Raising a lower bound with T1 and T2 operators, a few at a time: one N–H σ bond and one N–N σ bond of the molecule C=NNN with its N2–N3 bond stretched to 2.70 Å

The molecule CH₅N₃ (SMILES C=NNN, with its heavy atoms numbered from the left), with its N2–N3 bond stretched from 1.33 to 2.70 Å. Bond lengths in Å: N3–H7 1.01. We keep 4 electrons in 4 atom-centred combinations of RHF/6-31G orbitals, and freeze the other 28. They are 1 = sp(N3→H7), 2 = s(H7), 3 = p(N2→N3), 4 = p(N3→N2).

Let a_p and b_p remove an up and a down electron from orbital p, and E_pq = a_p†a_q + b_p†b_q. Then H = Σ h_pq E_pq + ½ Σ (pq|rs) (E_pq E_rs − δ_qr E_ps) is defined by these rounded integrals, with h_pq = h_qp and (pq|rs) = (qp|rs) = (rs|pq). Any others are set to zero. That can drop small repulsion integrals, apart from their mean field, which we add to h. With that and the rounding, this H is only a model of the active space. Energies are in millihartree.
h11 = −2201, h22 = −1473, h33 = −1050, h44 = −1712, h12 = −470, h14 = −46, h23 = −5, h24 = 81, h34 = −60
(11|11) = 959, (11|22) = 524, (11|33) = 212, (11|44) = 657, (22|22) = 787, (22|33) = 170, (22|44) = 377, (33|33) = 626, (33|44) = 241, (44|44) = 642
(12|12) = 14, (14|14) = 77, (24|24) = 9, (34|34) = 5
(11|12) = 5, (11|13) = −4, (11|14) = −26, (11|24) = 4, (11|34) = −16, (22|12) = 25, (22|14) = −31, (22|23) = −9, (22|24) = −29, (22|34) = −4, (33|13) = −2, (33|14) = 13, (33|24) = 7, (33|34) = −7, (44|12) = −7, (44|13) = −2, (44|14) = 2, (44|24) = 21, (44|34) = −9
(12|24) = −5, (13|14) = −3, (14|24) = 7, (14|34) = 4

E₀ is the lowest energy of this finite-basis H for N↑ = 2 up and N↓ = 2 down electrons. Write u_p = a_p†a_p and d_p = b_p†b_p for the occupations. ⟨H⟩ is linear in the moments, the expectation values of normal-ordered products, which make up the reduced density matrices (RDMs). As H is real, we can take the state to be real, so that a product and its adjoint have the same moment. We also average every state over exchanging up and down, so that ⟨d1⟩ = ⟨u1⟩ and so on. Minimizing ⟨H⟩ over all values of the moments that meet a chosen set of necessary conditions is a semidefinite program, and gives a lower bound (the variational 2-RDM method, or bootstrap).

The N-representability conditions that we impose are:
- Sum rules: ⟨(N↑ − 2)X⟩ = ⟨(N↓ − 2)X⟩ = 0, where X is 1, a_p†a_q or b_p†b_q.
- The square O†O has ⟨O†O⟩ ≥ 0 for every real combination O of the operators in a chosen basis, so that their moment matrix ⟨A†B⟩ is positive semidefinite. It has a block for each way of changing N↑ and N↓, up to exchanging them: a†a (with b†b and 1), a†b, aa, ba, a†a†, a†b†, a and a†. Complete blocks give the P (pair), Q (hole pair) and G (particle–hole) conditions.

For a cubic operator O, the three-body terms cancel in the anticommutator {O†, O} = O†O + OO†, which we take as its square. So ⟨{O†, O}⟩ ≥ 0 is one more condition on the same moments (Erdahl). Cubic operators in the basis get blocks of their own, with entries ⟨{A†, B}⟩. The blocks are a†aa (with b†ba) and b†aa, which if complete give the T2 condition, and aaa and baa, which give T1. As in the T2′ condition, block a†aa can also take linear operators L′ and L″, through ⟨(O + L′)†(O + L′) + (O + L″)(O + L″)†⟩ ≥ 0.

This H is small enough to diagonalize, so we do that first. To make a trial state, we take the main kets of the exact lowest state, and optimize and round their amplitudes. This trial state, which we don't normalize, gives an upper bound. In its kets, pq creates the singlet pair a_p†b_q† + a_q†b_p†, and pp creates a_p†b_p†.
ψ = 500|11 34⟩ + 439|12 34⟩ + 251|22 34⟩ + 203|11 33⟩ + 199|11 44⟩ + 186|12 44⟩ + 148|12 33⟩ − 138|11 23⟩ + 123|22 44⟩ + 80|13 22⟩ + 74|22 33⟩ − 53|11 24⟩ + 33|13 44⟩ + 31|14 22⟩ + 27|14 23⟩ + 20|23 44⟩ − 15|14 33⟩ − 10|33 44⟩ − 7|24 33⟩
Its energy is U ≈ −5199.584, and its correlation energy, counted from the determinant of its most occupied natural orbitals, is 102. The orbitals hold 1.29, 0.74, 0.98 and 0.99 electrons. By the gap we mean U minus the lower bound, and by a gain or loss a rise or fall of the lower bound. We also use E₀ to judge our progress and decide when to stop.

We start with every linear and quadratic operator in the basis. The bound is then −5201.095.

At each step we look for single operators or small groups that would rule out the current minimizer, and shortlist them, mainly by cheap estimates that use ψ. We try each candidate by solving again, and keep the one that raises the bound most per operator. Those that we show or work through are picked afterwards: the winner, and a sample that favours large gains and violations. Choices are made before rounding, and ties or very near ties are broken arbitrarily. Gains, losses and computed bounds follow from the rounded gaps, so a very small gain or loss shows as zero. Moments, matrix entries, weights and other diagnostics are each rounded from unrounded values, so they can disagree in the last digits, or show as zero when small. Numbers are computed in floating point unless they are called proved. Proved bounds are rounded outwards, and the windows between them come from the printed numbers, as do percentages. By the minimizer we mean the optimal moments, taken near their analytic centre if they aren't unique.

The dual solution is a certificate: it writes ⟨H⟩ as the bound plus nonnegative terms, such as weighted squares. A term's slack is its value in ψ, so the slacks add up to the gap and show where the bound, or ψ, falls short. In a tight certificate, an operator's square can therefore have a large weight only if the operator nearly annihilates ψ. A certificate's split into squares isn't unique, so squares that we quote in different places can come from different splits.

Step 1. The gap is 1.511. We try 12 candidates, and show 6.
Slack in each block or other part of the certificate, leaving out any that rounds to zero: a†a 0.85, a†b 0.36, aa 0.01, ba 0.16, a†a† 0.01, a†b† 0.12.
The off-diagonal moments that lower the minimizer's energy most, relative to ψ, are ⟨a1†b4†b1a4⟩ = −0.019 (−0.013 in ψ; coefficient 154 in ⟨H⟩, counting every term with this moment), ⟨a1†b1†b4a4⟩ = −0.0065 (−0.0046 in ψ; coefficient 154 in ⟨H⟩) and ⟨a1†b1†b4a3⟩ = 0.014 (0.003 in ψ; coefficient −12 in ⟨H⟩).
Gains from some candidates: b1†a3a1, b3†a4a2, b4†a2a1 and b4†a4a3 → 0.279; b1†a4a2, b3†a2a1, b3†a4a3 and b4†a3a1 → 0.196; b2†a4a1, b3†a2a1 and b4†a4a1 → 0.017; b3a2a1, b1a3a1, b4a4a2 and b3a4a3 → 0.196; b4a2a1, b3a3a1, b1a4a2 and b4a4a3 → 0.279; b1a3a1, b4a3a2 and b3a4a3 → 0.104.
A larger group can help where its members can't. So when progress is slow, we may also add many of a block's operators at once, and repeatedly drop those that the certificate needs least. Of the groups along the way that are small enough for one step (never over 14) and keep over 15% of the gain that the pruning starts with, we take the one that gains most per operator. Blocks that are hardly violated or lack fewer than four operators are left out. A dash means that the operators added gain too little to be worth pruning, or that pruning left no such group. In block a†aa the pruning starts from only 64 of the missing operators.
block | lowest eigenvalue if complete | missing operators | gain from all | group left by pruning | its gain | per operator
a†aa | −0.0055 | 96 | 1.503 | – | – | –
b†aa | −0.0029 | 24 | 1.443 | b1†a4a2, b1†a4a3, b3†a2a1, b4†a3a1, b4†a4a3 | 0.506 | 0.101
baa | −0.0029 | 24 | 1.443 | b1a2a1, b4a2a1, b1a3a1, b4a4a2, b3a4a3 | 0.506 | 0.101
We keep b1a2a1, b4a2a1, b1a3a1, b4a4a2 and b3a4a3.

If a square averages to −v at the minimizer, forcing it up to zero should raise the bound by about kv²/2, where k is its stiffness. A new operator often gains more than that, since it allows other squares too. One extra solve gives the stiffness of every square: 1/k = gᵀ(∇²Φ)⁻¹g, where g is the gradient of that average with respect to the independent moments, and Φ = −μ Σ log det is the interior-point solver's barrier, summed over the blocks and scalar inequalities, at the central path's point with μ = gap/200.

Step 2. The gap is 1.005. We try 24 candidates, and show 10.
Slack by part: a†a 0.55, a†b 0.09, aa 0.01, ba 0.14, a†b† 0.16, baa 0.06.
Terms with most slack, taking at most one from each block: the square of u2 + d2 − 0.98 u4 − 0.98 d4 + … with weight 153 has 0.20; the square of a1†b1† + 0.56 a4†b4† + 0.43 a1†b2† + 0.43 a2†b1† + … with weight 125 has 0.09.
The minimizer has ⟨d4a3†a4⟩ = 0.1766 (0.1776 in ψ; coefficient −36 in ⟨H⟩). For A = b3a4a3, B = b4a4a3, C = b4a4a2 and D = b1a4a2,
⟨{A†, A}⟩ = 1 − 2⟨u3⟩ − ⟨u4⟩ + ⟨u3u4⟩ + ⟨u3d3⟩ + ⟨u3d4⟩ = 0.00272
⟨{A†, B}⟩ = −⟨a3†a4⟩ + ⟨d3a3†a4⟩ + ⟨d4a3†a4⟩ = −0.00617, ⟨{B†, B}⟩ = 1 − ⟨u3⟩ − 2⟨u4⟩ + ⟨u3u4⟩ + ⟨u3d4⟩ + ⟨u4d4⟩ = 0.01620
⟨{A†, C}⟩ = ⟨a2†b4†b3a3⟩ = −0.0072, ⟨{B†, C}⟩ = −⟨a2†a3⟩ + ⟨u4a2†a3⟩ + ⟨d4a2†a3⟩ = 0.0293, ⟨{C†, C}⟩ = 1 − ⟨u2⟩ − 2⟨u4⟩ + ⟨u2u4⟩ + ⟨u2d4⟩ + ⟨u4d4⟩ = 0.083
⟨{A†, D}⟩ = ⟨a1†b2†b3a3⟩ = −0.0028, ⟨{B†, D}⟩ = ⟨a1†b2†b3a4⟩ = 0.0103, ⟨{C†, D}⟩ = −⟨a1†a4⟩ + ⟨d2a1†a4⟩ + ⟨d4a1†a4⟩ = −0.035, ⟨{D†, D}⟩ = 1 − ⟨u1⟩ − ⟨u2⟩ − ⟨u4⟩ + ⟨u1d2⟩ + ⟨u1d4⟩ + ⟨u2u4⟩ = 0.24
So O = A + 0.8B − 0.2C − 0.05D has ⟨{O†, O}⟩ = −0.00060, against 0.00052 in ψ.
Adding b1a4a2 and b4a4a3 would give the enlarged matrix the lowest eigenvalue −0.0010, whose eigenvector's square has stiffness 260000, which suggests a gain of 0.13. They gain 0.179, and separately they gain 0.021 and 0.049.
Other candidates:
add | lowest eigenvector of the enlarged matrix | eigenvalue −v | eigenvector's square in ψ | k | kv²/2 | gain
b3a3a1 | b3a4a3 + 0.2 b4a2a1 − 0.1 b3a3a1 + 0.1 b4a4a2 + … | −0.000042 | 0.00023 | 1300000 | 0.001 | 0.003
b4a3a1, b4a4a1 | 0.8 b3a4a3 − 0.3 b4a4a2 − 0.3 b4a2a1 − 0.3 b4a4a1 + … | −0.00085 | 0.00029 | 300000 | 0.11 | 0.137
b4a3a1, b4a4a1, b1a4a2 | 0.6 b3a4a3 − 0.6 b4a4a2 + 0.3 b4a3a1 − 0.3 b4a4a1 + … | −0.0016 | 0.00035 | 130000 | 0.17 | 0.237
b4a3a1, b4a4a1, b1a4a3 | 0.8 b3a4a3 − 0.4 b1a4a3 − 0.3 b4a4a2 − 0.3 b4a4a1 + … | −0.0015 | 0.00033 | 210000 | 0.24 | 0.277
b2a3a2 | 0.8 b4a2a1 + 0.5 b3a4a3 + 0.2 b1a2a1 − 0.04 b2a3a2 + … | −0.00012 | 0.00014 | 4800000 | 0.035 | 0.060
b4a3a2 | 0.7 b3a4a3 − 0.7 b4a2a1 − 0.09 b4a4a2 − 0.08 b4a3a2 + … | −0.00032 | 0.00018 | 1400000 | 0.072 | 0.104
b3a4a2 | 0.9 b4a2a1 − 0.3 b3a4a3 + 0.2 b1a2a1 + 0.07 b3a4a2 + … | −0.00019 | 0.000090 | 1600000 | 0.029 | 0.035
b1a4a3 | 0.7 b4a2a1 + 0.6 b3a4a3 − 0.3 b1a4a3 + 0.2 b1a2a1 + … | −0.00025 | 0.00026 | 1300000 | 0.041 | 0.092
b2a4a3 | 0.7 b4a2a1 + 0.6 b3a4a3 + 0.2 b1a2a1 + 0.09 b2a4a3 + … | −0.000085 | 0.00015 | 5700000 | 0.021 | 0.040
We keep b4a3a2, which takes three electrons from s(H7), p(N2→N3) and p(N3→N2).

Step 3. The gap is 0.901. We try 25 candidates, and show 7.
The minimizer has ⟨u2d4⟩ = 0.1919 (0.1906 in ψ). For A = b2†a4a3 and B = b1†a3a2,
⟨{A†, A}⟩ = ⟨u2⟩ − ⟨u2d3⟩ − ⟨u2d4⟩ + ⟨u3u4⟩ = 0.005220
⟨{A†, B}⟩ = ⟨a1†b4†b2a2⟩ = −0.03400, ⟨{B†, B}⟩ = ⟨u1⟩ − ⟨u1d2⟩ − ⟨u1d3⟩ + ⟨u2u3⟩ = 0.2198
So O = A + 0.15B has ⟨{O†, O}⟩ = −0.000035, against 0.00014 in ψ.
Adding b1†a3a2 and b2†a4a3 would give eigenvalue −0.000040 and stiffness 1000000, so we expect 0.001. They gain 0.001.
Other candidates:
add | eigenvector | −v | in ψ | k | kv²/2 | gain
b3a4a1, b4a4a3 | 0.7 b4a4a3 + 0.6 b3a4a3 + 0.3 b4a2a1 + 0.2 b1a2a1 + … | −0.00088 | 0.00018 | 200000 | 0.077 | 0.139
b3a3a2, b1a4a2, b4a4a3 | 0.7 b4a4a3 + 0.5 b3a4a3 + 0.3 b4a2a1 − 0.3 b4a4a2 + … | −0.0011 | 0.00022 | 200000 | 0.12 | 0.197
b1a4a2, b4a4a3 | 0.7 b4a4a3 + 0.6 b3a4a3 + 0.3 b4a2a1 − 0.2 b4a4a2 + … | −0.0010 | 0.00024 | 220000 | 0.11 | 0.156
b3a4a2 | 0.8 b4a2a1 + 0.6 b3a4a3 + 0.2 b1a2a1 + 0.1 b3a4a2 + … | −0.00025 | 0.00022 | 400000 | 0.013 | 0.042
b2a4a3 | 0.9 b3a4a3 + 0.3 b4a2a1 + 0.1 b1a2a1 + 0.1 b2a4a3 + … | −0.00018 | 0.00034 | 1300000 | 0.021 | 0.039
b4a4a3 | 0.9 b3a4a3 + 0.4 b4a4a3 + 0.1 b1a2a1 − 0.07 b4a4a2 + … | −0.00032 | 0.00013 | 620000 | 0.032 | 0.070
We keep b1a4a2 and b4a4a3. The new certificate has b1a4a2 in the square of b4a2a1 + 0.79 b4a4a3 + 0.33 b3a4a3 − 0.13 b1a4a2 + …, with weight 161, and its cross terms with b1a4a2 supply 43 of the coefficient 154 of ⟨a1†b4†b1a4⟩ in ⟨H⟩.

Step 4. The gap is 0.745. We try 22 candidates.
Slack by part: a†a 0.45, a†b 0.06, aa 0.01, ba 0.08, a†a† 0.01, a†b† 0.06, baa 0.08.
As a check, we then solve for each operator not yet in block baa, with these gains: b2a2a1 → 0.052; b3a2a1 → 0.008; b2a3a1 → 0.017; b3a3a1 → 0.016; b4a3a1 → 0.025; b1a4a1 → 0.052; b2a4a1 → 0.075; b3a4a1 → 0.014; b4a4a1 → 0.005; b1a3a2 → 0.016; b2a3a2 → 0.013; b3a3a2 → 0.041; b2a4a2 → 0.091; b3a4a2 → 0.015; b1a4a3 → 0.019; b2a4a3 → 0.020.
The best of these is also the best of our candidates. We keep b2a4a2, which takes three electrons from s(H7) and p(N3→N2). The new certificate has b2a4a2 in the square of b1a2a1 − 0.45 b4a2a1 − 0.34 b4a4a3 + 0.3 b1a4a2 + 0.15 b2a4a2 + …, with weight 272, and its cross terms with b2a4a2 supply 25 of the coefficient 100 of ⟨d2a1†a2⟩ in ⟨H⟩.

Step 5. The gap is 0.654. We try 22 candidates, and show 7.
(a) For A = b1a2a1, B = b2a2a1 and C = b1a4a2,
⟨{A†, A}⟩ = 1 − 2⟨u1⟩ − ⟨u2⟩ + ⟨u1u2⟩ + ⟨u1d1⟩ + ⟨u1d2⟩ = 0.01389
⟨{A†, B}⟩ = −⟨a1†a2⟩ + ⟨d1a1†a2⟩ + ⟨d2a1†a2⟩ = 0.00760, ⟨{B†, B}⟩ = 1 − ⟨u1⟩ − 2⟨u2⟩ + ⟨u1u2⟩ + ⟨u1d2⟩ + ⟨u2d2⟩ = 0.00530
⟨{A†, C}⟩ = ⟨a1†a4⟩ − ⟨d1a1†a4⟩ − ⟨u2a1†a4⟩ = −0.0467, ⟨{B†, C}⟩ = −⟨a1†b2†b1a4⟩ = −0.0141, ⟨{C†, C}⟩ = 1 − ⟨u1⟩ − ⟨u2⟩ − ⟨u4⟩ + ⟨u1d2⟩ + ⟨u1d4⟩ + ⟨u2u4⟩ = 0.243
So O = A − B + 0.13C has ⟨{O†, O}⟩ = −0.00038, against 0.00018 in ψ.
Adding b2a2a1 would give eigenvalue −0.00045 and stiffness 370000, so we expect 0.037. It gains 0.040.
(b) The minimizer has ⟨u1d4⟩ = 0.3054 (0.3068 in ψ) and ⟨d4a1†a4⟩ = −0.0058 (−0.0064 in ψ; coefficient 8 in ⟨H⟩). For A = b4a2a1, B = b4a4a2, C = b3a3a2 and D = b2a4a2,
⟨{A†, A}⟩ = 1 − ⟨u1⟩ − ⟨u2⟩ − ⟨u4⟩ + ⟨u1u2⟩ + ⟨u1d4⟩ + ⟨u2d4⟩ = 0.00347
⟨{A†, B}⟩ = ⟨a1†a4⟩ − ⟨u2a1†a4⟩ − ⟨d4a1†a4⟩ = −0.01403, ⟨{B†, B}⟩ = 1 − ⟨u2⟩ − 2⟨u4⟩ + ⟨u2u4⟩ + ⟨u2d4⟩ + ⟨u4d4⟩ = 0.08317
⟨{A†, C}⟩ = −⟨a1†b4†b3a3⟩ = −0.00867, ⟨{B†, C}⟩ = ⟨a3†b3†b4a4⟩ = 0.06493, ⟨{C†, C}⟩ = 1 − ⟨u2⟩ − 2⟨u3⟩ + ⟨u2u3⟩ + ⟨u2d3⟩ + ⟨u3d3⟩ = 0.0623
⟨{A†, D}⟩ = −⟨a1†b4†b2a4⟩ = −0.0031, ⟨{B†, D}⟩ = −⟨a2†a4⟩ + ⟨d2a2†a4⟩ + ⟨d4a2†a4⟩ = 0.0376, ⟨{C†, D}⟩ = ⟨a2†b4†b3a3⟩ = −0.0072, ⟨{D†, D}⟩ = 1 − 2⟨u2⟩ − ⟨u4⟩ + ⟨u2u4⟩ + ⟨u2d2⟩ + ⟨u2d4⟩ = 0.229
So O = A + 0.6B − 0.5C − 0.1D has ⟨{O†, O}⟩ = −0.00046, against 0.00051 in ψ.
Adding b3a3a2 would give eigenvalue −0.00084 and stiffness 380000, so we expect 0.13. It gains 0.105.
Gains from other candidates: b3a3a1 → 0.009; b1a4a1 and b2a3a2 → 0.044; b2a4a1 → 0.072; b3a4a1 → 0.008; b1a3a2 → 0.020.
We keep b3a3a2, which takes three electrons from s(H7) and p(N2→N3). To see why b3a3a2 and b4a4a2 go together, note that (b3a3a2)†|11 44⟩ = (b4a4a2)†|11 33⟩. These kets have amplitudes 199 and 203 in ψ, so they cancel in the adjoint of b3a3a2 − 0.98 b4a4a2. Its square averages to 0.016 in ψ, against 0.064 for b3a3a2 alone. The new certificate has b3a3a2 in the square of b3a3a2 − 0.97 b4a4a2 + 0.35 b1a2a1 − 0.21 b4a2a1 + …, with weight 112.

Step 6. The gap is 0.549. We try 22 candidates, and show 9.
The minimizer has ⟨a1†a3†a4a2⟩ = 0.1687 (0.1652 in ψ; coefficient 0 in ⟨H⟩) and ⟨u4d4⟩ = 0.0775 (0.0780 in ψ). For A = b4a4a3, B = b4a4a1, C = b4a4a2 and D = b4a3a1,
⟨{A†, A}⟩ = 1 − ⟨u3⟩ − 2⟨u4⟩ + ⟨u3u4⟩ + ⟨u3d4⟩ + ⟨u4d4⟩ = 0.01656
⟨{A†, B}⟩ = −⟨a1†a3⟩ + ⟨u4a1†a3⟩ + ⟨d4a1†a3⟩ = −0.00992, ⟨{B†, B}⟩ = 1 − ⟨u1⟩ − 2⟨u4⟩ + ⟨u1u4⟩ + ⟨u1d4⟩ + ⟨u4d4⟩ = 0.0652
⟨{A†, C}⟩ = −⟨a2†a3⟩ + ⟨u4a2†a3⟩ + ⟨d4a2†a3⟩ = 0.03014, ⟨{B†, C}⟩ = −⟨a1†a2⟩ + ⟨u4a1†a2⟩ + ⟨d4a1†a2⟩ = 0.0045, ⟨{C†, C}⟩ = 1 − ⟨u2⟩ − 2⟨u4⟩ + ⟨u2u4⟩ + ⟨u2d4⟩ + ⟨u4d4⟩ = 0.0830
⟨{A†, D}⟩ = ⟨a1†a4⟩ − ⟨u3a1†a4⟩ − ⟨d4a1†a4⟩ = 0.06210, ⟨{B†, D}⟩ = −⟨a3†a4⟩ + ⟨u1a3†a4⟩ + ⟨d4a3†a4⟩ = 0.0582, ⟨{C†, D}⟩ = ⟨a1†a3†a4a2⟩ = 0.1687, ⟨{D†, D}⟩ = 1 − ⟨u1⟩ − ⟨u3⟩ − ⟨u4⟩ + ⟨u1u3⟩ + ⟨u1d4⟩ + ⟨u3d4⟩ = 0.4009
So O = A + 0.5B + 0.5C − 0.42D has ⟨{O†, O}⟩ = −0.00066, against 0.00049 in ψ.
Adding b4a3a1 and b4a4a1 would give eigenvalue −0.0015 and stiffness 110000, so we expect 0.12. They gain 0.229, and separately they gain 0.090 and 0.024.
Other candidates:
add | eigenvector | −v | in ψ | k | kv²/2 | gain
b3†a3a1, b3†a4a1, b3†a4a2 | 0.9 b3†a4a2 − 0.4 b3†a3a1 + 0.2 b3†a4a1 | −0.00082 | 0.00066 | 63000 | 0.021 | 0.018
b4a3a1 | 0.8 b4a4a2 − 0.4 b3a4a3 − 0.3 b3a3a2 − 0.3 b4a3a1 + … | −0.00073 | 0.00036 | 240000 | 0.064 | 0.090
b4a3a1, b3a4a2 | 0.8 b4a4a2 − 0.3 b3a4a3 − 0.3 b4a3a1 + 0.3 b3a4a2 + … | −0.0012 | 0.00022 | 130000 | 0.094 | 0.161
b3a4a1 | 0.9 b4a4a2 − 0.4 b3a3a2 − 0.2 b3a4a1 + 0.1 b1a4a2 + … | −0.00071 | 0.00016 | 310000 | 0.078 | 0.102
b3a4a1, b4a4a1 | 0.8 b4a4a2 + 0.3 b4a4a1 − 0.3 b3a4a1 − 0.3 b3a3a2 + … | −0.0012 | 0.00018 | 130000 | 0.094 | 0.179
b4a4a1 | 0.5 b3a4a3 − 0.5 b4a4a2 + 0.5 b3a3a2 − 0.1 b4a4a1 + … | −0.000094 | 0.00028 | 1700000 | 0.008 | 0.024
b2a3a2 | 0.8 b1a2a1 − 0.3 b4a2a1 − 0.3 b4a4a3 + 0.05 b2a3a2 + … | −0.000064 | 0.000068 | 4700000 | 0.010 | 0.015
b1a4a3 | 0.5 b3a4a3 − 0.4 b3a3a2 − 0.4 b1a2a1 − 0.3 b1a4a3 + … | −0.00014 | 0.00010 | 840000 | 0.008 | 0.022
We keep b4a3a1 and b4a4a1. Note that b4a4a2|12 44⟩ = b4a3a1|11 34⟩. These kets have amplitudes 186 and 500 in ψ, so they cancel in b4a4a2 − 0.37 b4a3a1. Its square averages to 0.014 in ψ, against 0.081 for b4a4a2 alone. The new certificate has b4a3a1 in the square of b4a4a2 + 0.58 b4a4a3 − 0.53 b3a3a2 + 0.34 b4a4a1 − 0.34 b4a3a1 + …, with weight 159, and its cross terms with b4a3a1 supply −37 of the coefficient −52 of ⟨u1a3†a4⟩ in ⟨H⟩.

Step 7. The gap is 0.320. We try 21 candidates, and show 9.
Terms with most slack: the square of u2 + d2 + 0.55 a1†a2 − 1.1 + … with weight 391 has 0.09; the square of b4a4a2 + 0.69 b4a2a1 + 0.66 b3a4a3 − 0.63 b3a3a2 + … with weight 171 has 0.044.
The minimizer has ⟨u4d4⟩ = 0.0776 (0.0780 in ψ) and ⟨a1†b3†b4a4⟩ = 0.0164 (0.0159 in ψ; coefficient 16 in ⟨H⟩). For A = b4a4a3, B = b3a3a1, C = b4a3a1 and D = b1a2a1,
⟨{A†, A}⟩ = 1 − ⟨u3⟩ − 2⟨u4⟩ + ⟨u3u4⟩ + ⟨u3d4⟩ + ⟨u4d4⟩ = 0.01668
⟨{A†, B}⟩ = −⟨a1†b3†b4a4⟩ = −0.01642, ⟨{B†, B}⟩ = 1 − ⟨u1⟩ − 2⟨u3⟩ + ⟨u1u3⟩ + ⟨u1d3⟩ + ⟨u3d3⟩ = 0.0710
⟨{A†, C}⟩ = ⟨a1†a4⟩ − ⟨u3a1†a4⟩ − ⟨d4a1†a4⟩ = 0.06240, ⟨{B†, C}⟩ = −⟨a3†a4⟩ + ⟨d1a3†a4⟩ + ⟨d3a3†a4⟩ = 0.0354, ⟨{C†, C}⟩ = 1 − ⟨u1⟩ − ⟨u3⟩ − ⟨u4⟩ + ⟨u1u3⟩ + ⟨u1d4⟩ + ⟨u3d4⟩ = 0.4017
⟨{A†, D}⟩ = 0, ⟨{B†, D}⟩ = ⟨a1†b2†b3a3⟩ = −0.0021, ⟨{C†, D}⟩ = ⟨a1†b2†b3a4⟩ = 0.0044, ⟨{D†, D}⟩ = 1 − 2⟨u1⟩ − ⟨u2⟩ + ⟨u1u2⟩ + ⟨u1d1⟩ + ⟨u1d2⟩ = 0.014
So O = A + 0.33B − 0.19C + 0.1D has ⟨{O†, O}⟩ = −0.00024, against 0.00020 in ψ.
Adding b3a3a1 would give eigenvalue −0.00049 and stiffness 220000, so we expect 0.026. It gains 0.044.
Other candidates:
add | eigenvector | −v | in ψ | k | kv²/2 | gain
b3†a4a2, b4†a2a1, b4†a4a2 | 0.9 b4†a2a1 − 0.3 b3†a4a2 + 0.2 b4†a4a2 | −0.000079 | 0.00025 | 500000 | 0.002 | 0.001
b3a2a1, b2a3a2 | 0.7 b3a2a1 + 0.6 b4a4a2 − 0.3 b1a2a1 − 0.2 b2a3a2 + … | −0.00085 | 0.000052 | 120000 | 0.043 | 0.086
b2a3a1 | 0.7 b4a4a2 − 0.4 b1a2a1 − 0.4 b3a3a2 + 0.04 b2a3a1 + … | −0.00014 | 0.000010 | 3400000 | 0.033 | 0.034
b1a4a1 | 0.8 b4a2a1 − 0.4 b1a2a1 − 0.3 b1a4a1 + 0.2 b4a4a2 + … | −0.00027 | 0.000052 | 210000 | 0.008 | 0.035
b2a4a1 | 0.5 b4a2a1 + 0.5 b2a4a1 − 0.5 b1a4a2 + 0.4 b1a2a1 + … | −0.00069 | 0.000018 | 61000 | 0.015 | 0.038
b1a3a2 | 0.6 b4a4a2 − 0.4 b1a2a1 − 0.4 b3a3a2 + 0.03 b1a3a2 + … | −0.000092 | 0.0000094 | 4500000 | 0.019 | 0.023
b1a3a2, b2a3a2 | 0.5 b1a3a1 − 0.5 b2a3a2 + 0.4 b4a4a2 + 0.3 b3a4a3 + … | −0.00066 | 0.000019 | 270000 | 0.059 | 0.079
b2a3a2 | 0.6 b4a4a2 + 0.4 b3a4a3 − 0.4 b1a2a1 − 0.09 b2a3a2 + … | −0.00019 | 0.000025 | 1500000 | 0.027 | 0.039
We keep b3a3a1, which takes three electrons from sp(N3→H7) and p(N2→N3). Note that (b3a3a1)†|12 44⟩ = (b4a3a2)†|11 34⟩. These kets have amplitudes 186 and 500 in ψ, so they cancel in the adjoint of b3a3a1 − 0.37 b4a3a2. Its square averages to 0.0048 in ψ, against 0.070 for b3a3a1 alone. The new certificate has b3a3a1 in the square of b4a4a2 + 0.72 b3a3a1 − 0.68 b3a3a2 − 0.24 b3a4a3 + …, with weight 159, and its cross terms with b3a3a1 supply −55 of the coefficient −184 of ⟨a1†a4⟩ in ⟨H⟩.

Step 8. The gap is 0.276. We try 19 candidates, and show 7.
Slack by part: a†a 0.120, a†b 0.016, aa 0.013, ba 0.049, a†a† 0.013, a†b† 0.013, baa 0.052.
add | eigenvector | −v | in ψ | k | kv²/2 | gain
b2a2a1 | 0.7 b2a2a1 − 0.4 b1a2a1 − 0.3 b3a3a1 − 0.3 b4a2a1 + … | −0.00027 | 0.000019 | 800000 | 0.029 | 0.051
b2a3a1 | 0.5 b3a3a1 − 0.5 b4a4a2 + 0.4 b1a2a1 − 0.05 b2a3a1 + … | −0.00018 | 0.000007 | 2900000 | 0.047 | 0.035
b2a4a1 | 0.5 b2a4a1 + 0.5 b4a2a1 − 0.4 b1a4a2 + 0.4 b1a2a1 + … | −0.00048 | 0.000009 | 53000 | 0.006 | 0.029
b1a3a2 | 0.5 b3a3a1 − 0.5 b4a4a2 − 0.4 b3a4a3 − 0.05 b1a3a2 + … | −0.00016 | 0.000010 | 3300000 | 0.042 | 0.036
b2a3a2 | 0.6 b4a4a2 + 0.4 b3a4a3 − 0.4 b1a2a1 − 0.09 b2a3a2 + … | −0.00017 | 0.000005 | 2200000 | 0.032 | 0.035
b2a3a2, b1a4a3 | 0.8 b1a4a3 + 0.4 b3a3a1 − 0.3 b4a4a1 − 0.2 b1a2a1 + … | −0.00044 | 0.000036 | 220000 | 0.021 | 0.086
b3a4a2 | 0.7 b4a4a3 + 0.4 b3a3a1 − 0.3 b4a4a2 − 0.3 b3a4a2 + … | −0.00031 | 0.000023 | 310000 | 0.015 | 0.039
We keep b2a2a1, which takes three electrons from sp(N3→H7) and s(H7).

Step 9. The gap is 0.225. We try 13 candidates, and show 9.
The minimizer has ⟨u1a2†a3⟩ = −0.0492 (−0.0488 in ψ; coefficient 0 in ⟨H⟩). For A = b4a4a3, B = b3a2a1, C = b3a3a1 and D = b4a3a1,
⟨{A†, A}⟩ = 1 − ⟨u3⟩ − 2⟨u4⟩ + ⟨u3u4⟩ + ⟨u3d4⟩ + ⟨u4d4⟩ = 0.016568
⟨{A†, B}⟩ = 0, ⟨{B†, B}⟩ = 1 − ⟨u1⟩ − ⟨u2⟩ − ⟨u3⟩ + ⟨u1u2⟩ + ⟨u1d3⟩ + ⟨u2d3⟩ = 0.01738
⟨{A†, C}⟩ = −⟨a1†b3†b4a4⟩ = −0.015907, ⟨{B†, C}⟩ = −⟨a2†a3⟩ + ⟨u1a2†a3⟩ + ⟨d3a2†a3⟩ = −0.03080, ⟨{C†, C}⟩ = 1 − ⟨u1⟩ − 2⟨u3⟩ + ⟨u1u3⟩ + ⟨u1d3⟩ + ⟨u3d3⟩ = 0.07084
⟨{A†, D}⟩ = ⟨a1†a4⟩ − ⟨u3a1†a4⟩ − ⟨d4a1†a4⟩ = 0.06239, ⟨{B†, D}⟩ = ⟨a2†b3†b4a3⟩ = −0.05072, ⟨{C†, D}⟩ = −⟨a3†a4⟩ + ⟨d1a3†a4⟩ + ⟨d3a3†a4⟩ = 0.03489, ⟨{D†, D}⟩ = 1 − ⟨u1⟩ − ⟨u3⟩ − ⟨u4⟩ + ⟨u1u3⟩ + ⟨u1d4⟩ + ⟨u3d4⟩ = 0.4013
So O = A + 0.54B + 0.52C − 0.13D has ⟨{O†, O}⟩ = −0.000085, against 0.00017 in ψ.
Adding b3a2a1 would give eigenvalue −0.00018 and stiffness 900000, so we expect 0.015. It gains 0.038.
Gains from other candidates: b1a4a1 → 0.028; b2a4a1 → 0.034; b3a4a1 → 0.001; b1a3a2 → 0.015; b2a3a2 → 0.018; b3a4a2 → 0.028; b1a4a3 → 0.027; b2a4a3 → 0.012.
We keep b3a2a1, which takes three electrons from sp(N3→H7), s(H7) and p(N2→N3).

Step 10. The gap is 0.187. We try 12 candidates.
Terms with most slack: the square of u2 + d2 + 0.57 a1†a2 − 1.64 + … with weight 562 has 0.056; the square of b4a4 + 0.86 b3a3 − 0.39 b4a3 − 0.39 b3a4 + … with weight 89 has 0.028.
As a check, we then solve for each operator not yet in block baa, with these gains: b2a3a1 → 0.006; b1a4a1 → 0.040; b2a4a1 → 0.038; b3a4a1 → 0.014; b1a3a2 → 0.005; b2a3a2 → 0.012; b3a4a2 → 0.009; b1a4a3 → 0.017; b2a4a3 → 0.008.
The best of these is also the best of our candidates. We keep b1a4a1, which takes three electrons from sp(N3→H7) and p(N3→N2).

Step 11. The gap is 0.147. We try 11 candidates, and show 6.
add | eigenvector | −v | in ψ | k | kv²/2 | gain
b2a4a1 | 0.6 b2a4a1 + 0.5 b4a2a1 − 0.4 b1a4a2 + 0.3 b2a4a2 + … | −0.00064 | 0.000005 | 57000 | 0.012 | 0.019
b3a4a1 | 0.6 b4a3a1 − 0.5 b3a4a1 + 0.2 b3a4a3 − 0.2 b2a4a2 + … | −0.00017 | 0.000009 | 230000 | 0.003 | 0.007
b1a3a2 | 0.6 b3a3a1 − 0.4 b1a2a1 − 0.3 b1a4a1 − 0.06 b1a3a2 + … | −0.000027 | 0.000011 | 3500000 | 0.001 | 0.003
b3a4a2 | 0.8 b3a2a1 + 0.4 b3a4a2 + 0.3 b4a4a2 + 0.2 b2a2a1 + … | −0.000062 | 0.000012 | 500000 | 0.001 | 0.002
b1a4a3 | 0.6 b1a4a3 + 0.4 b2a4a2 − 0.3 b1a4a1 − 0.3 b3a4a3 + … | −0.00014 | 0.000005 | 250000 | 0.002 | 0.007
b2a4a3 | 0.6 b4a4a2 + 0.4 b3a3a1 − 0.3 b2a4a2 + 0.3 b2a4a3 + … | −0.000064 | 0.000010 | 710000 | 0.001 | 0.005
We keep b2a4a1, which takes three electrons from sp(N3→H7), s(H7) and p(N3→N2). Note that b1a4a2|12 34⟩ = b2a4a1|12 34⟩ and b1a4a2|14 23⟩ = −b2a4a1|12 34⟩. In ψ, |12 34⟩ and |14 23⟩ have amplitudes 439 and 27, so they cancel in b1a4a2 − 0.94 b2a4a1. Its square averages to 0.0024 in ψ, against 0.24 for b1a4a2 alone. The new certificate has b2a4a1 in the square of b2a4a1 − b1a4a2 + 0.38 b4a4a2 − 0.06 b1a4a1 + …, with weight 201, and its cross terms with b2a4a1 supply −26 of the coefficient −28 of ⟨d4a1†a2⟩ in ⟨H⟩.

Step 12. The gap is 0.128. We try 13 candidates, and show 6.
Terms with most slack: the square of u2 + d2 + 0.57 a1†a2 − 1.83 + … with weight 565 has 0.047; the square of a4†b4† + 0.62 a3†b3† + 0.61 a1†b1† + 0.53 a1†b4† + … with weight 122 has 0.026; the square of b4a4 + 0.85 b3a3 − 0.39 b4a3 − 0.39 b3a4 + … with weight 93 has 0.020.
add | eigenvector | −v | in ψ | k | kv²/2 | gain
b2†a4a1, b3†a3a2, b4†a4a2 | 0.7 b4†a4a2 + 0.7 b3†a3a2 − 0.1 b2†a4a1 | −0.000046 | 0.00010 | 250000 | <0.001 | 0.000
b3a4a1 | 0.6 b4a3a1 − 0.5 b3a4a1 − 0.3 b4a4a3 − 0.3 b3a3a1 + … | −0.00015 | 0.000006 | 230000 | 0.003 | 0.012
b3a4a1, b1a3a2, b2a3a2 | 0.5 b4a3a1 + 0.4 b2a3a2 − 0.4 b1a3a1 − 0.3 b3a4a1 + … | −0.00027 | 0.000009 | 170000 | 0.006 | 0.052
b1a3a2, b2a3a2 | 0.5 b1a3a1 − 0.5 b2a3a2 + 0.4 b3a2a1 + 0.3 b3a3a1 + … | −0.00022 | 0.000008 | 140000 | 0.003 | 0.044
b2a3a2 | 0.5 b2a4a2 − 0.5 b3a2a1 − 0.4 b1a4a1 + 0.2 b2a3a2 + … | −0.000093 | 0.000010 | 640000 | 0.003 | 0.014
b2a4a3 | 0.4 b3a4a3 − 0.4 b2a4a2 + 0.3 b2a4a3 + 0.3 b3a2a1 + … | −0.000043 | 0.0000075 | 3600000 | 0.003 | 0.007
We keep b1a3a2 and b2a3a2. The new certificate has b1a3a2 in the square of b1a3a1 − 0.96 b2a3a2 + 0.62 b3a3a1 − 0.56 b1a3a2 + …, with weight 156.

With 19 operators added, the bound is −5199.668 and the gap is 0.084. We stop here, because little is left to gain in this way.

To judge what completing one block would gain, we can add up kv²/2 over the negative eigenvectors that it would have at the last minimizer:
block | lowest eigenvalue | Σ kv²/2 | gain
a†aa | −0.00038 | 0.13 | 0.076
b†aa | −0.00013 | 0.013 | 0.016
aaa | 0 | 0 | 0.000
baa | −0.00013 | 0.013 | 0.016
Completing every cubic block would leave a gap of 0.008.

To see which of the first 11 choices still matter, we take each out of the final basis in turn:
operators | gain when added | loss if removed now
b1a2a1, b4a2a1, b1a3a1, b4a4a2, b3a4a3 | 0.506 | 0.525
b4a3a2 | 0.104 | 0.019
b1a4a2, b4a4a3 | 0.156 | 0.127
b2a4a2 | 0.091 | 0.027
b3a3a2 | 0.105 | 0.016
b4a3a1, b4a4a1 | 0.229 | 0.144
b3a3a1 | 0.044 | 0.013
b2a2a1 | 0.051 | 0.055
b3a2a1 | 0.038 | 0.011
b1a4a1 | 0.040 | 0.025
b2a4a1 | 0.019 | 0.009

A cheaper search takes the candidate with the highest score per operator at each step, without trying the others. Let −v be the lowest eigenvalue that the candidate's block would have at the minimizer, and s the average in ψ of that eigenvector's square. From the same start, each score picks up to 13 operators, and stops sooner if it finds no candidate that fits. These are its picks, and the gap after each:
By the violation v: b1†a3a1, b3†a4a2, b4†a2a1 and b4†a4a3 → 1.232; b3†a3a1 and b3†a4a1 → 1.128; b2†a3a2 → 1.061; b2†a4a1 → 0.900; b1†a2a1 → 0.826; b3†a2a1 → 0.738; b2†a3a1 and b4†a3a1 → 0.565; b4†a4a2 → 0.394.
By the relative violation v/(v + s): b1†a3a1, b3†a4a2, b4†a2a1 and b4†a4a3 → 1.232; b2†a4a1 → 1.125; b2†a3a2 → 1.078; b3†a4a3 → 1.015; b1†a2a1 → 0.914; b3†a2a1 → 0.820; b3†a3a1 → 0.735; b3†a4a1 → 0.693; b4†a4a2 → 0.655; b2†a2a1 → 0.587.
By their product v²/(v + s): b1†a3a1, b3†a4a2, b4†a2a1 and b4†a4a3 → 1.232; b3†a3a1 and b3†a4a1 → 1.128; b4†a4a2 → 1.085; b4†a3a2 → 0.947; b4†a3a1 → 0.746; b2†a3a2 → 0.658; b2†a4a3 → 0.598; b1†a4a3 → 0.454; b1†a2a1 → 0.319.
By the estimate kv²/2, capped at gap × v/(v + s): b1†a3a1, b3†a4a2, b4†a2a1 and b4†a4a3 → 1.232; b2†a4a1 → 1.125; b1†a2a1 and b3†a2a1 → 0.943; b3†a3a1, b4†a3a1, b4†a3a2 and b4†a4a2 → 0.519; b1†a4a2 → 0.427; b1†a4a3 → 0.361.
The search above, which also added many operators at once and pruned them, left 0.276 after 13 operators.

The sum-of-squares certificate for the conditions that we chose, rounded to rational numbers and verified in exact arithmetic, proves E₀ ≥ −5199.668. These are some of its main squares:
weight | operator | slack
760 | b4a2a1 + 0.31 b4a4a2 − 0.12 b2a2a1 − 0.11 b1a2a1 + … | 0.001
501 | b2a2a1 + 0.34 b3a4a3 − 0.2 b4a4a1 + 0.18 b1a3a1 + … | 0.002
318 | b1a2a1 + 0.38 b1a4a1 − 0.25 b2a4a2 + 0.24 b3a3a2 + … | 0.002
180 | b4a4a3 − 0.65 b3a4a3 + 0.57 b4a4a1 − 0.36 b4a3a1 + … | 0.001
125 | b1a3a1 − 0.94 b2a3a2 + 0.86 b3a3a1 − 0.74 b4a4a1 + … | 0.002
118 | b1a4a2 − 0.6 b2a4a1 − 0.49 b1a4a1 + 0.47 b2a4a2 + … | 0.0005
Note that b4a4a1|11 44⟩ = b3a3a1|11 33⟩. These kets have amplitudes 199 and 203 in ψ, so they cancel in b4a4a1 − 0.98 b3a3a1. Its square averages to 0.0084 in ψ, against 0.067 for b4a4a1 alone.

With the trial state, we have proved −5199.668 ≤ E₀ ≤ −5199.584, a window of 0.084, or 0.082% of ψ's correlation energy. Our earlier diagonalization gave E₀ ≈ −5199.592, so the lower bound is off by 0.076 and the upper by 0.008.